14 spin-polarized electrons on Haldane's sphere at 2l = 25 with V₁, V₃ and V₅ repulsion

N = 14 spin-polarized electrons share the 26 orbitals of one Landau level on a sphere, a finite shell with l = 25/2. That is the value 2l = 2 N − 3 of the Moore–Read ν = 1/2 state. With n_m the number of pairs of angular momentum 2l − m (m odd), and Haldane's pseudopotentials V_m as coefficients,
H = n₁ + 0.4 n₃ + 0.1 n₅.
Bound the ground-state energy E.

Bounds are rounded outwards (lower ones down, upper ones up), and the certificate's constant down. Gaps come from the printed numbers.

The 13 numbers n_m ≥ 0 sum to 91. Spread evenly over the pair states they give 19.91, the mean energy of all 9,657,700 states. The occupations 11000001111111100000011110 of the L_z orbitals give E ≤ 16.69. An unrestricted determinant (0.4 s) gives E ≤ 16.47. The best vector in 194,668 occupation states (24 s) gives E ≤ 15.48. Gaps to the best upper bound are given as shares of the 4.43 gained below that mean.

Minimizing ⟨H⟩ over mean n_m, under conditions that every state obeys, bounds E from below. The rank-k density multipole has the square G_k = 14 + 2 Σ R_k(m) n_m ≥ 0, where the 6j symbol in R_k(m) = 26(−1)^m{25/2 25/2 25−m; 25/2 25/2 k} makes it a polynomial in x = (25 − m)(26 − m)/337.5 − 1: R₁ = x, R₂ = (675 x² + 2 x − 225)/448. The twelve holes form h_m = n_m − (1/13) w_m ≥ 0 pairs in a channel of w_m states, so n₁ ≥ 49/13, n₃ ≥ 45/13, n₅ ≥ 41/13 and so on.
The G_k with k ≤ 1 leave the bound at the trivial 0.
With G₁ and G₂ alone, the minimum 6.11 has n₅ = 795/13, n₇ ≈ 7.79 and n₂₅ = 419/19, where R₂ ≈ −0.411, −0.502, 1.000 and G₁ = G₂ = 0. Dually, with rounded multipliers, every V_m ≥ 0.1112 + 0.3420 R₁ + 0.2308 R₂, and Σ R_k n_m ≥ −7, so E ≥ 91·0.1112 − 7·0.5728 ≥ 6.10.
With G₁, …, G₃ alone, the minimum 13.80 has n₁ ≈ 6.39, n₃ ≈ 9.23, n₅ ≈ 37.28 and n₁₅ ≈ 38.11, where R₃ ≈ 0.025, −0.442, −0.340, 0.252 and G₁ = G₂ = G₃ = 0. Dually, again with rounded multipliers, every V_m ≥ 0.2636 + 0.6361 R₁ + 0.5701 R₂ + 0.2497 R₃, so E ≥ 91·0.2636 − 7·1.4559 ≥ 13.79.
With G₁, …, G₄ alone, the minimum 14.00 has n₁ = 441/43, n₅ ≈ 37.51, n₇ ≈ 8.94, n₁₅ ≈ 24.09 and n₁₇ ≈ 10.21, where R₄ ≈ −0.277, 0.152, 0.379, −0.431, −0.280 and G₁ = G₂ = G₃ = G₄ = 0.
With G₁, …, G₆ alone, the minimum 14.01 has n₁ ≈ 10.20, n₅ ≈ 38.20, n₇ ≈ 7.93, n₁₅ ≈ 27.04, n₁₇ ≈ 7.01 and n₂₅ ≈ 0.636, where R₆ ≈ −0.461, 0.068, −0.315, −0.018, −0.367, 1.000 and G₁ = G₂ = G₃ = G₄ = G₆ = 0.
Each row gives the bound, and the multipole that its minimum violates most, both from unrounded n_m.
conditions | E ≥ | gap | worst multipole | time
G_k, k ≤ 1 | 0.00 | 349% | G₂ = −73 | <1 ms
G_k, k ≤ 2 | 6.11 | 212% | G₃ = −72 | <1 ms
G_k, k ≤ 3 | 13.80 | 38% | G₇ = −24 | <1 ms
G_k, k ≤ 4 | 14.00 | 33% | G₇ = −25 | <1 ms
G_k, k ≤ 5 | 14.00 | 33% | G₇ = −25 | <1 ms
G_k, k ≤ 6 | 14.01 | 33% | G₇ = −29 | 1 ms
G_k, k ≤ 8 | 14.34 | 26% | G₁₇ = −15 | 1 ms
G_k, k ≤ 10 | 14.34 | 26% | G₁₇ = −15 | 2 ms
G_k, k ≤ 12 | 14.34 | 26% | G₁₄ = −11 | 3 ms
G_k, k ≤ 16 | 14.37 | 25% | G₂₃ = −3.6 | 4 ms
G_k, k ≤ 20 | 14.37 | 25% | G₂₃ = −3.6 | 6 ms
G_k, k ≤ 25 | 14.42 | 24% | all ≥ 0 | 8 ms
all G_k, holes | 14.47 | 23% | all ≥ 0 | 20 ms

A rounded certificate for the full linear program subtracts
0.3185 G₁ + 0.2847 G₂ + 0.1426 G₃ + 0.0117 G₄ + 0.0124 G₇ + 0.0003 G₁₄ + 0.0119 G₂₃ + 0.0091 h₉ + 0.0019 h₁₁ + 0.0156 h₂₁ + 0.0601 h₂₃ + 0.0988 h₂₅
from H, leaving the constant −10.8806 and pair energies ≥ 0.2784. So E ≥ 91·0.2784 − 10.8806 ≥ 14.45. The best trial state's excess of 1.03 over that sits, by unrounded values, in G₃ (34%), G₂ (15%), G₇ (13%), G₄ (11%), G₂₃ (7%) and h₂₃ (7%), with the other 13% in smaller terms. The unrounded certificate, which isn't printed, proves the stronger 14.47.

For cubic O, O†O + OO† has no three-body part, so it constrains the n_m too. Its positivity for O = a†a†a† (T1: 33 blocks up to 4×4, 40 ms) gives 14.97 (gap 12%). Adding O = a†a†a (T2: 37 blocks up to 13×13, 0.1 s) gives 15.29 (gap 4.3%). In all, 15.29 ≤ E ≤ 15.48, with the lower bound from the run with T2, whose own certificate isn't printed.

The mean n_m for m ≤ 19 at each optimum, and the structure factor from all the unrounded n_m (uncertified):
m | x | spread evenly | linear program | + T1, T2 | best trial
1 | 0.78 | 13.72 | 7.21 | 7.55 | 8.25
3 | 0.50 | 12.60 | 12.96 | 16.32 | 14.65
5 | 0.24 | 11.48 | 20.80 | 12.12 | 13.73
7 | 0.01 | 10.36 | 12.13 | 12.34 | 11.05
9 | −0.19 | 9.24 | 2.54 | 8.73 | 8.90
11 | −0.38 | 8.12 | 2.23 | 7.19 | 7.82
13 | −0.54 | 7.00 | 9.92 | 6.44 | 7.14
15 | −0.67 | 5.88 | 9.76 | 6.50 | 6.22
17 | −0.79 | 4.76 | 9.01 | 5.87 | 5.02
19 | −0.88 | 3.64 | 3.28 | 4.05 | 3.79
G_k/14 for k = 1, …, 12, linear program: 0, 0, 0, 0, 2.54, 0.62, 0, 0.93, 0.78, 0.79, 0.57, 0.59.
+ T1, T2: 0.00, 0.03, 0.11, 0.58, 1.14, 0.81, 0.98, 0.87, 0.56, 0.38, 0.30, 0.36.
Best trial: 0.00, 0.04, 0.17, 0.67, 1.00, 0.92, 0.75, 0.70, 0.61, 0.53, 0.46, 0.42.

Adding ⟨H⟩ ≤ 15.48 and extremizing each quantity proves that every ground state has 6.48 ≤ ⟨n₁⟩ ≤ 10.02, 9.33 ≤ ⟨n₃⟩ ≤ 19.55, 7.34 ≤ ⟨G₅⟩ ≤ 23.60 and G₁ ≤ 0.942. As L(L + 1) = 168.75 G₁, its angular momentum is L ≤ 12, out of a possible 84.